The order of the levels of the attractive Hellmann potential

In the continuum in three dimensions, H = −½∇² + V(r) in atomic units, with V(r) = −(1 + e^(−2r))/r. A level's label starts with its number of radial nodes plus ℓ + 1. In what order do the lowest levels come, and how short a proof does each step have?

Bounds are rounded outwards (lower ones down, upper ones up), and each staircase's heights away from the curve that it bounds, sometimes with an extra margin. Gaps between levels come from the printed numbers.

At a fixed energy ε, w = √r times the radial function obeys w″ = Qw in the variable ln r, with Q = (ℓ + ½)² + 2r²(V − ε). By Sturm's theorem its zeros count the sector's levels below ε, and raising Q can only remove zeros. So a staircase above Q can prove that one level is below ε, and a staircase below Q that the next is above. The table lists consecutive levels from a validated integration, with the running number of states, not counting spin. It then gives the gap to the next level, between the middles of their intervals and relative to the lower one's binding energy, a separating ε, and the fewest steps found for the two staircases, with at most 60 each and round radii.

level | E between | states | gap | ε | steps
1s | −0.9346 and −0.9345 | 1 | 83% | −0.28 | 4 + 5
2s | −0.1591 and −0.1590 | 2 | 19% | −0.14 | 27 + 13
2p | −0.1287 and −0.1286 | 5 | 50% | −0.1 | 7 + 7
3s | −0.06484 and −0.06483 | 6 | 13% | −0.061 | 59 + 24
3p | −0.05672 and −0.05671 | 9 | 2.0% | – | none found
3d | −0.05559 and −0.05558 | 14 | 37% | −0.049 | 9 + 10
4s | −0.03503 and −0.03502 | 15 | 9.3% | – | none found
4p | −0.031753 and −0.031752 | 18 | 1.5% | – | none found
4d | −0.031266 and −0.031265 | 23 | – | – | –

Three of these pairs of staircases are written out below. On a step of height ±k², let a be k times its length in ln r. Then y = w′/w becomes k(y + k tanh a)/(k + y tanh a) for +k², and k(y − k tan a)/(k + y tan a) for −k². A finite first step starts w at y = k, and the last step adds a zero if it's entered with y < −k. A wall is an infinitely high step, which starts w at zero or ends the count. Each row gives the radius where a step ends, its height (proved in interval arithmetic), a, the new y and the zeros so far. The proof itself uses unrounded a and y.

For 2s < −0.14, Q = 0.25 − 2r + 0.28r² − 2r e^(−2r), and a staircase above Q must give at least two zeros:
r | height | a | y | zeros
0.0205 | 0.26 | – | 0.5099 | 0
0.045 | 0.17 | 0.3242 | 0.4606 | 0
0.07 | 0.08 | 0.1250 | 0.4123 | 0
0.097 | −0.01 | 0.03262 | 0.3605 | 0
0.125 | −0.1 | 0.08020 | 0.3070 | 0
0.155 | −0.19 | 0.09376 | 0.2495 | 0
0.195 | −0.28 | 0.1215 | 0.1748 | 0
0.24 | −0.39 | 0.1297 | 0.09009 | 0
0.29 | −0.51 | 0.1351 | −0.006899 | 0
0.35 | −0.63 | 0.1493 | −0.1264 | 0
0.42 | −0.76 | 0.1589 | −0.2725 | 0
0.49 | −0.9 | 0.1462 | −0.4304 | 0
0.6 | −1.03 | 0.2055 | −0.7043 | 0
0.76 | −1.21 | 0.2600 | −1.202 | 0
1.8 | −1.44 | 1.035 | 4.700 | 1
2.25 | −2.54 | 0.3556 | 1.961 | 1
2.7 | −2.88 | 0.3094 | 1.036 | 1
4.4 | −3.13 | 0.8640 | −0.6147 | 1
5 | −2.75 | 0.2120 | −1.056 | 1
5.6 | −2.16 | 0.1666 | −1.482 | 1
6.1 | −1.53 | 0.1058 | −1.848 | 1
6.8 | −0.4 | 0.06871 | −2.368 | 1
7.7 | 1.46 | 0.1502 | −3.091 | 1
8.8 | 4.34 | 0.2782 | −4.227 | 1
10.5 | 10.13 | 0.5622 | −8.060 | 1
16 | 39.94 | 2.662 | 6.850 | 2
∞ | wall | – | – | 2

For 2p > −0.14, Q = 2.25 − 2r + 0.28r² − 2r e^(−2r), and a staircase below Q must give no zeros:
r | height | a | y | zeros
0.53 | 0.9 | – | 0.9487 | 0
0.89 | 0.39 | 0.3237 | 0.7755 | 0
1.2 | 0.03 | 0.05176 | 0.6370 | 0
1.5 | −0.27 | 0.1159 | 0.5044 | 0
1.85 | −0.59 | 0.1611 | 0.3430 | 0
2.2 | −0.85 | 0.1597 | 0.1835 | 0
2.6 | −1.09 | 0.1744 | −0.0004825 | 0
5.1 | −1.33 | 0.7770 | −1.135 | 0
6.2 | −0.67 | 0.1599 | −1.632 | 0
7.4 | 0.61 | 0.1382 | −2.138 | 0
9.1 | 2.78 | 0.3448 | −2.758 | 0
13 | 7.23 | 0.9591 | −3.195 | 0
∞ | 23.56 | – | k ≈ 4.854 | 0

For 2p < −0.1, Q = 2.25 − 2r + 0.2r² − 2r e^(−2r), and a staircase above Q must give at least one zero:
r | height | a | y | zeros
1.1 | 2.26 | – | 1.503 | 0
2.1 | 0.05 | 0.1446 | 0.7812 | 0
3.2 | −1.13 | 0.4478 | 0.2001 | 0
6.8 | −2.1 | 1.092 | −2.049 | 0
9.3 | 0.95 | 0.3052 | −4.659 | 0
14.5 | 15.31 | 1.738 | 8.232 | 1
∞ | wall | – | – | 1

For 3s > −0.1, Q = 0.25 − 2r + 0.2r² − 2r e^(−2r), and a staircase below Q must give at most two zeros:
r | height | a | y | zeros
0.047 | 0.07 | – | 0.2646 | 0
0.16 | −0.3 | 0.6710 | −0.1230 | 0
0.42 | −0.92 | 0.9257 | −1.685 | 0
1.95 | −2.97 | 2.646 | −0.4927 | 1
8.8 | −4.76 | 3.288 | −0.8417 | 2
12 | −1.87 | 0.4241 | −2.021 | 2
∞ | 5.04 | – | k ≈ 2.245 | 2

For 3d < −0.049, Q = 6.25 − 2r + 0.098r² − 2r e^(−2r), and a staircase above Q must give at least one zero:
r | height | a | y | zeros
2.8 | 6.26 | – | 2.502 | 0
4.4 | 1.4 | 0.5348 | 1.514 | 0
5.8 | −0.65 | 0.2227 | 0.9344 | 0
7.4 | −2.05 | 0.3488 | 0.3343 | 0
13 | −3.18 | 1.005 | −1.909 | 0
15.5 | −1.2 | 0.1927 | −3.217 | 0
19.5 | 4.52 | 0.4881 | −7.154 | 0
30 | 34.46 | 2.529 | 6.680 | 1
∞ | wall | – | – | 1

For 4s > −0.049, Q = 0.25 − 2r + 0.098r² − 2r e^(−2r), and a staircase below Q must give at most three zeros:
r | height | a | y | zeros
0.044 | 0.08 | – | 0.2828 | 0
0.13 | −0.21 | 0.4965 | 0.02593 | 0
0.265 | −0.59 | 0.5470 | −0.4330 | 0
0.53 | −1.15 | 0.7433 | −2.256 | 0
1.95 | −3.36 | 2.388 | −0.2486 | 1
3 | −4.89 | 0.9526 | −3.988 | 1
17.5 | −9.96 | 5.566 | −0.5873 | 3
22 | −4.74 | 0.4982 | −2.076 | 3
30 | 3.68 | 0.5950 | −2.492 | 3
∞ | 28.44 | – | k ≈ 5.333 | 3